Two-electron density-matrix bounds for dimethyl disulfide (CH₃SSCH₃), (10e, 10o)

The model geometry is C2, with these bond lengths in Å: C1–S1, C2–S2 1.83; S1–S2 2.03; C1–H1, C2–H4 1.08; C1–H2, C2–H6 1.09; C1–H3, C2–H5 1.08. Angles: S2–S1–C1 102°, H1–C1–S1 109°, H2–C1–S1 110°, H3–C1–S1 106°. Dihedrals: C2–S2–S1–C1 90°, S2–S1–C1–H1 56°, H2–C1–S1–S2 −65°, H3–C1–S1–S2 175°. H is the Coulomb Hamiltonian of 10 electrons in the 10 natural orbitals of a ¹A CASSCF/cc-pVDZ solution, with 20 inner orbitals (10 a, 10 b) kept full. This finite model is defined by its integrals in double precision, and its lower bounds say nothing about the continuum.

Orbitals (C2 labels; main atomic weights):
1 (a): σ(C–H); C 2p 32%, H3/H5 1s 28%, C 2s 21%
2 (b): σ(C–H); C 2p 33%, H3/H5 1s 30%, C 2s 20%
3 (a): σ(C1–H2, C2–H6); C 2p 50%, H2/H6 1s 29%
4 (b): σ(C–H); C 2p 56%, H2/H6 1s 29%
5 (a): σ(S1–S2); S 3p 84%
6 (b): σ*(S1–S2); S 3p 79%, S 3s 13%
7 (a): σ*(C1–H2, C2–H6); H2/H6 1s 50%, C 2p 24%
8 (b): σ*(C1–H2, C2–H6); H2/H6 1s 46%, C 2p 21%
9 (a): σ*(C1–H3, C2–H5); H3/H5 1s 50%, C 2p 33%
10 (b): σ*(C1–H3, C2–H5); H3/H5 1s 46%, C 2p 36%

The determinant Φ with occupations |2222200000⟩ lies at −874.2911 hartree. E is H's lowest singlet eigenvalue, in millihartree (mEh) from there, and −E will be called the correlation energy. How closely does each positivity condition bound E, and what does it forbid?

Energy bounds are rounded outwards (lower ones down, upper ones up). The gaps and percentages that follow come from the printed numbers, and are rounded down where marked ≥.

⟨H⟩ is linear in the one- and two-electron density matrices (the moments), so its minimum under conditions that every state obeys is a lower bound, here certified in interval arithmetic. The minimizing moments are called the optimum. With annihilators a, occupations n = a†a and their total N, ⟨B†B⟩ ≥ 0 for any linear combination B of monomials aa (D), a†a† (Q) or a†a (G). For aaa (T1) or a†aa (T2), the three-electron terms cancel in ⟨B†B + BB†⟩ ≥ 0. The moments are spin-invariant, and obey the sum rules ⟨X(N − 10)⟩ = ⟨XS_z⟩ = 0 for X = 1 or a†a. So the 10 electrons form 15 singlet and 30 triplet pairs, as do the 10 holes. The 1,355 distinct moments fill blocks of these sizes.
operators | A | B
D, Q, spin 0 | 30 | 25
D, Q, spin 1 | 20 | 25
G, spin 0 | 50 | 50
G, spin 1 | 50 | 50
T1, spin 1/2 | 165 | 165
T1, spin 3/2 | 60 | 60
T2, spin 1/2 | 500 | 500
T2, spin 3/2 | 225 | 225

H couples Φ by V = 103 mEh to a function with occupations |2222020000⟩ that lies Δ = 1044 above it, so those two alone reach about Δ/2 − √(V² + Δ²/4) = −10. Full CI (9,752 ¹A functions) gives a state Ψ with the leading weights |2222200000⟩ 0.953, |2222020000⟩ 0.0094, |2211201100⟩ 0.0031, |1122200011⟩ 0.0019, |2211200011⟩ 0.0015, |1122201100⟩ 0.0015 and occupations 1.984, 1.983, 1.981, 1.980, 1.975, 0.024, 0.019, 0.018, 0.018, 0.017. Ψ proves E ≤ −81.3940 and is numerically exact, so a lower bound's gap to that is its own slack. Among cheaper upper bounds, CISD (182 functions) gives −78.4, CISDT (1,030 functions) gives −78.4 and CISDTQ (3,328 functions) gives −81.347.

In the ladder, Pauli caps each spin orbital at one electron. An eigenvalue is the least value of a condition's mean square over B with coefficients of norm 1, and the last column has those below −10⁻⁵ of the next two conditions, at each optimum.
conditions | E ≥ | gap | gap over −E | seconds | eigenvalues
D | −8515 | 8433.606 | 10361% | 1.1 | Q −4.0, G −20
D+Pauli | −5561 | 5479.606 | 6732% | 1.2 | Q −1.0, G −7.1
DQ | −1580 | 1498.606 | 1841% | 1.1 | G −4.0, T1 −0.50
DG | −85.43 | 4.036 | 5.0% | 1.9 | Q −0.017, T1 −0.016
DQG | −83.83 | 2.436 | 3.0% | 2.2 | T1 −0.0034, T2 −0.0098
DQG+T1 | −81.727 | 0.333 | 0.41% | 4.5 | T2 −0.0018
DQG+T2 | −81.4250 | 0.0310 | 0.038% | 44 | –
DQG+T1+T2 | −81.4245 | 0.0305 | 0.037% | 51 | –

D alone lets orbital 2 [σ(C–H)] hold 4.70 electrons, and Pauli closes 35% of the D gap.

The D+Pauli optimum violates Q, for example on orbitals 1, 2 [σ(C–H)]. Take B₁ = a†₁↑a†₂↓ and B₂ = a†₁↓a†₂↑.
rounded mean of | Ψ | D+Pauli
B₁†B₁ = (1−n₁↑)(1−n₂↓) = 1 − n₁↑ − n₂↓ + n₁↑n₂↓ | 0.002 | −0.224
B₂†B₂ = (1−n₁↓)(1−n₂↑) = 1 − n₁↓ − n₂↑ + n₁↓n₂↑ | 0.002 | −0.224
B₁†B₂ = a₂↓a₁↑a†₁↓a†₂↑ = a†₁↓a†₂↑a₂↓a₁↑ | −0.002 | 0.669
The last column's −0.224 for B₁ is already impossible, and the cross term makes it worse. For B = B₁ − B₂, ⟨B†B⟩ = −0.224 − 0.224 − 2×0.669 = −1.786, against 0.008 in Ψ. In all, Q closes 73% of the D+Pauli gap. Imposing this 2×2 block alone gives E ≥ −5313, or 6.2% of the gain from Q. All of Q on these 2 orbitals gives E ≥ −5051, or 13% of that gain.

The DQ optimum violates G, for example on orbitals 1, 2 [σ(C–H)], 5 [σ(S1–S2)] and 8 [σ*(C1–H2, C2–H6)]. Take B₁ = a†₅↑a₁↑ and B₂ = a†₂↑a₈↑.
rounded mean of | Ψ | DQ
B₁†B₁ = n₁↑(1−n₅↑) = n₁↑ − n₁↑n₅↑ | 0.012 | 0.304
B₂†B₂ = (1−n₂↑)n₈↑ = n₈↑ − n₂↑n₈↑ | 0.002 | 0.228
B₁†B₂ = a†₁↑a₅↑a†₂↑a₈↑ = a†₁↑a†₂↑a₈↑a₅↑ | 0.000 | 0.955
In the last column the cross term's size exceeds the Cauchy–Schwarz limit √(0.304×0.228) = 0.263. For B = B₁ − B₂, ⟨B†B⟩ = 0.304 + 0.228 − 2×0.955 = −1.378, against 0.014 in Ψ. In all, G closes 99.8% of the DQ gap. Imposing this 2×2 block alone gains next to nothing. All of G on these 4 orbitals gains next to nothing.

The DG optimum violates Q, for example on orbitals 1, 2 [σ(C–H)], 5 [σ(S1–S2)] and 6 [σ*(S1–S2)]. Take B₁ = a†₁↑a†₂↓ and B₂ = a†₅↑a†₆↓.
rounded mean of | Ψ | DG
B₁†B₁ = (1−n₁↑)(1−n₂↓) = 1 − n₁↑ − n₂↓ + n₁↑n₂↓ | 0.0023 | 0.0046
B₂†B₂ = (1−n₅↑)(1−n₆↓) = 1 − n₅↑ − n₆↓ + n₅↑n₆↓ | 0.0016 | 0.0013
B₁†B₂ = a₂↓a₁↑a†₅↑a†₆↓ = a†₅↑a†₆↓a₂↓a₁↑ | 0.0000 | −0.0050
In the last column the cross term's size exceeds the Cauchy–Schwarz limit √(0.0046×0.0013) = 0.0024. For B = B₁ + B₂, ⟨B†B⟩ = 0.0046 + 0.0013 − 2×0.0050 = −0.0041, against 0.0039 in Ψ. In all, Q closes 40% of the DG gap. Imposing this 2×2 block alone gains next to nothing. All of Q on these 4 orbitals gives E ≥ −85.40, or 1.9% of the gain from Q.

The DQG optimum violates T1, for example on orbitals 2 [σ(C–H)], 5 [σ(S1–S2)] and 6 [σ*(S1–S2)]. For B = a₆↓a₅↑a₂↑ (braces are anticommutators), {B†, B} = n₂↑n₅↑n₆↓ + (1−n₂↑)(1−n₅↑)(1−n₆↓) = 1 − n₂↑ − n₅↑ − n₆↓ + n₂↑n₅↑ + n₂↑n₆↓ + n₅↑n₆↓ has the mean 0.0013 in Ψ, but −0.0006 in that optimum. In all, T1 closes 86% of the DQG gap. Imposing this inequality alone gains next to nothing. All of T1 on these 3 orbitals gains next to nothing.

The DQG optimum violates T2, for example on orbitals 1, 2 [σ(C–H)], 3 [σ(C1–H2, C2–H6)] and 5 [σ(S1–S2)]. Take B₁ = a†₃↓a₅↑a₂↑, B₂ = a†₁↓a₅↑a₂↑ and B₃ = a†₅↓a₅↑a₂↑.
rounded mean of | Ψ | DQG
{B₁†, B₁} = n₂↑(1−n₃↓)n₅↑ + (1−n₂↑)n₃↓(1−n₅↑) = n₃↓ − n₂↑n₃↓ + n₂↑n₅↑ − n₃↓n₅↑ | 0.0071 | 0.0050
{B₂†, B₂} = (1−n₁↓)n₂↑n₅↑ + n₁↓(1−n₂↑)(1−n₅↑) | 0.0053 | 0.0020
{B₃†, B₃} = n₂↑n₅↑(1−n₅↓) + (1−n₂↑)(1−n₅↑)n₅↓ | 0.0020 | 0.0009
{B₁†, B₂} = −[n₂↑n₅↑ − (1−n₂↑)(1−n₅↑)]a†₁↓a₃↓ = (1 − n₂↑ − n₅↑)a†₁↓a₃↓ | 0.0009 | 0.0001
{B₁†, B₃} = −[n₂↑n₅↑ − (1−n₂↑)(1−n₅↑)]a†₅↓a₃↓ = (1 − n₂↑ − n₅↑)a†₅↓a₃↓ | 0.0019 | 0.0022
{B₂†, B₃} = −[n₂↑n₅↑ − (1−n₂↑)(1−n₅↑)]a†₅↓a₁↓ = (1 − n₂↑ − n₅↑)a†₅↓a₁↓ | −0.0008 | −0.0013
For B = B₁ − B₂ − 2B₃, the last column gives ⟨B†B + BB†⟩ = 0.0050 + 0.0020 + 4×0.0009 − 2×0.0001 − 4×0.0022 − 4×0.0013 = −0.0036, against 0.0078 in Ψ. In all, T2 closes 99% of the DQG gap. Imposing this 3×3 block alone gains next to nothing. All of T2 on these 4 orbitals gains next to nothing.

T2 closes 91% of the DQG+T1 gap. Its eigenvalue −0.0018 at that optimum belongs to B = 0.46 n₆↑a₅↑ + 0.45 n₆↓a₅↑ − 0.39 n₅↓a₅↑ + 0.16 a†₃↓a₅↓a₅↑ − 0.14 a†₅↓a₆↓a₆↑ + …

The optima's moments, here and above, are uncertified. In this selection, n with no arrow counts both spins, and S is an orbital's spin.
rounded mean of | Ψ | DQG+T1+T2 | DQG+T1 | DQG | DQ
n₁ | 1.984 | 1.984 | 1.984 | 1.982 | 1.000
n₂ | 1.983 | 1.983 | 1.983 | 1.982 | 1.000
n₃ | 1.981 | 1.981 | 1.981 | 1.981 | 1.000
n₄ | 1.980 | 1.980 | 1.980 | 1.980 | 1.000
n₅ | 1.975 | 1.975 | 1.975 | 1.975 | 1.000
n₆ | 0.024 | 0.024 | 0.024 | 0.025 | 1.000
n₇ | 0.019 | 0.019 | 0.019 | 0.019 | 1.000
n₈ | 0.018 | 0.018 | 0.018 | 0.018 | 1.000
n₉ | 0.018 | 0.018 | 0.018 | 0.019 | 1.000
n₁₀ | 0.017 | 0.017 | 0.018 | 0.019 | 1.000
a†₆↑a†₆↓a₅↓a₅↑ | −0.098 | −0.098 | −0.098 | −0.098 | −0.003
a†₇↑a†₇↓a₃↓a₃↑ | −0.031 | −0.031 | −0.031 | −0.037 | −0.005
a†₇↑a†₇↓a₄↓a₄↑ | −0.030 | −0.030 | −0.030 | −0.029 | 0.002
S₇·S₈ | −0.005 | −0.005 | −0.005 | −0.005 | −0.012
S₉·S₁₀ | −0.005 | −0.005 | −0.004 | −0.003 | 0.501

So −81.4245 ≤ E ≤ −81.3940. CISD provably holds at least 78.4/83.83 ≥ 93.5% of the correlation energy by DQG, and 78.4/81.4245 ≥ 96.2% by DQG+T1+T2.